Lower bounds from smaller clusters, for an exciton on a neutral donor with hole mass 2 and electron masses 3 and 1 in a plane

Four point charges move in a continuous plane, with H = Σ pᵢ²/2mᵢ + Σᵢ<ⱼ qᵢqⱼ/rᵢⱼ and ħ = 1. Particles 1 to 4 have charges +1, −1, +1, −1 and masses ∞, 3, 2, 1. E is the bottom of the spectrum. Labels such as 12 name groups of particles. Bound E by splitting H.

Bounds are rounded outwards (lower ones down, upper ones up). Gaps, and percentages of them, come from the printed numbers.

If H is split into pieces, E is at least the sum of their ground energies. An attraction −g/r with kinetic energy νk²/2, where the momentum k is conjugate to the separation, has the ground energy −2g²/ν. An isolated pair has ν = 1/mᵢ + 1/mⱼ:
attracting pairs | g | ν | energy alone
12 | 1 | 1/3 | −6
14 | 1 | 1 | −2
23 | 1 | 5/6 | −2.4
34 | 1 | 1.5 | −4/3

Drop the repulsions (13, 24) and divide each particle's kinetic energy equally among its attractions. Rounded down, the pairs get ν₁₂ = 1/6; ν₁₄ = 0.5; ν₂₃ = 5/12; ν₃₄ = 0.75, so E ≥ −2[1/(1/6) + 1/0.5 + 1/(5/12) + 1/0.75] ≥ −23.467. Better, particle 2 gives all to 12; 3 gives all to 23; 4 gives 0.5 to 14 and 0.5 to 34. Then ν₁₂ = 1/3; ν₁₄ = ν₂₃ = ν₃₄ = 0.5, and E ≥ −2[1/(1/3) + 3 × 1/0.5] = −18.000.

Any combination Σcₙpₙ with cⱼ − cᵢ = 1 (and c₁ = 0) is conjugate to the separation of i and j. A semidefinite program picks
k₁₂ = p₂ + 0.274p₃ + 0.079p₄, ν₁₂ = 0.307
k₁₄ = 0.017p₂ + 0.143p₃ + p₄, ν₁₄ = 0.668
k₂₃ = −0.209p₂ + 0.791p₃ + 0.172p₄, ν₂₃ = 0.572
k₃₄ = −0.03p₂ − 0.366p₃ + 0.634p₄, ν₃₄ = 0.777
To three decimals, Σνk² is 0.333p₂² + 0.499p₃² + 0.999p₄² − 0.001p₂·p₃ + 0.001p₂·p₄ − 0.001p₃·p₄, and twice the kinetic energy is 0.333p₂² + 0.5p₃² + p₄². Unrounded, the latter minus the former is positive semidefinite. So E ≥ −2[1/0.307 + 1/0.668 + 1/0.572 + 1/0.777] ≥ −15.580.

A triple can also keep part of a repulsion. Each takes a positive part of the kinetic form, which fixes its three ν (rounded here, with their shares of the isolated values; the rest of each is spent in triples that lack that pair). Its energy is at least inf (hφ)/φ for its Hamiltonian h and any φ > 0 (Barta). Here log φ is a polynomial of 255 terms in compactified distances, and Bernstein expansions verify the infimum. With optimized shares:
124: potential −0.48/r₁₂ − 0.85/r₁₄ + 0.81/r₂₄, with ν₁₂ = 0.1565 (47%), ν₁₄ = 0.4761 (48%), ν₂₄ = 0.4882 (37%). Its pair 14 alone would have −3.035, and the triple is above −3.0795.
123: potential −0.52/r₁₂ − 0.85/r₂₃ + 0.88/r₁₃, with ν₁₂ = 0.1764 (53%), ν₂₃ = 0.4976 (60%), ν₁₃ = 0.1607 (32%). Its pair 12 alone would have −3.066, and the triple is above −3.1909.
234: potential −0.15/r₂₃ − 0.56/r₃₄ + 0.19/r₂₄, with ν₂₃ = 0.1879 (23%), ν₃₄ = 0.6932 (46%), ν₂₄ = 0.1781 (13%). Its pair 34 alone would have −0.9048, and the triple is above −0.9239.
134: potential −0.15/r₁₄ − 0.44/r₃₄ + 0.12/r₁₃, with ν₁₄ = 0.3051 (31%), ν₃₄ = 0.5802 (39%), ν₁₃ = 0.0593 (12%). Its pair 34 alone would have −0.6674, and the triple is above −0.8069, by a smaller φ of 71 terms.
So E ≥ −3.0795 − 3.1909 − 0.9239 − 0.8069 ≥ −8.002.

From above, 200 correlated Gaussians give E ≤ −7.366, in ball arithmetic. Relative to that energy:
pieces | E ≥ | gap | seconds
pairs, equal shares | −23.467 | 219% | –
pairs, tuned shares | −18.000 | 144% | –
pairs, mixed momenta | −15.580 | 112% | 0.03
triples | −8.002 | 8.6% | 280
Thus −8.002 ≤ E ≤ −7.366, from the row for triples. Triples close 92% of the gap that pairs leave.

The rest is uncertified. The triples' own trial energies add up to −7.829, so up to about 27% of their gap comes from bounding them, and the rest from the splitting. With the repulsions dropped, the best triples would give about −14.9. In the Gaussian state the repulsion is 1.25 (13) and 1.20 (24), or 30% of the pairs' gap of 8.214. Each triple's mean in that state exceeds its bound. The last column is the loss, relative to |E|, of the best splitting without that triple and its copies.
triple | mean | excess, over all copies | loss without it
124 | −2.8331 | 0.2464 | 17%
123 | −3.0323 | 0.1586 | 30%
234 | −0.8233 | 0.1006 | 3.1%
134 | −0.6776 | 0.1293 | 1.1%

The relaxations' optimal ⟨1/r⟩, beside the Gaussian state's:
pairs | coupling | pairs' optimum | triples' optimum | Gaussians
12 | −1 | 13.0 | 11 | 11.8
13 | +1 | dropped | 1.8 | 1.25
14 | −1 | 5.99 | 2.6 | 1.33
23 | −1 | 6.99 | 2.8 | 1.40
24 | +1 | dropped | 1.6 | 1.20
34 | −1 | 5.15 | 3.0 | 2.67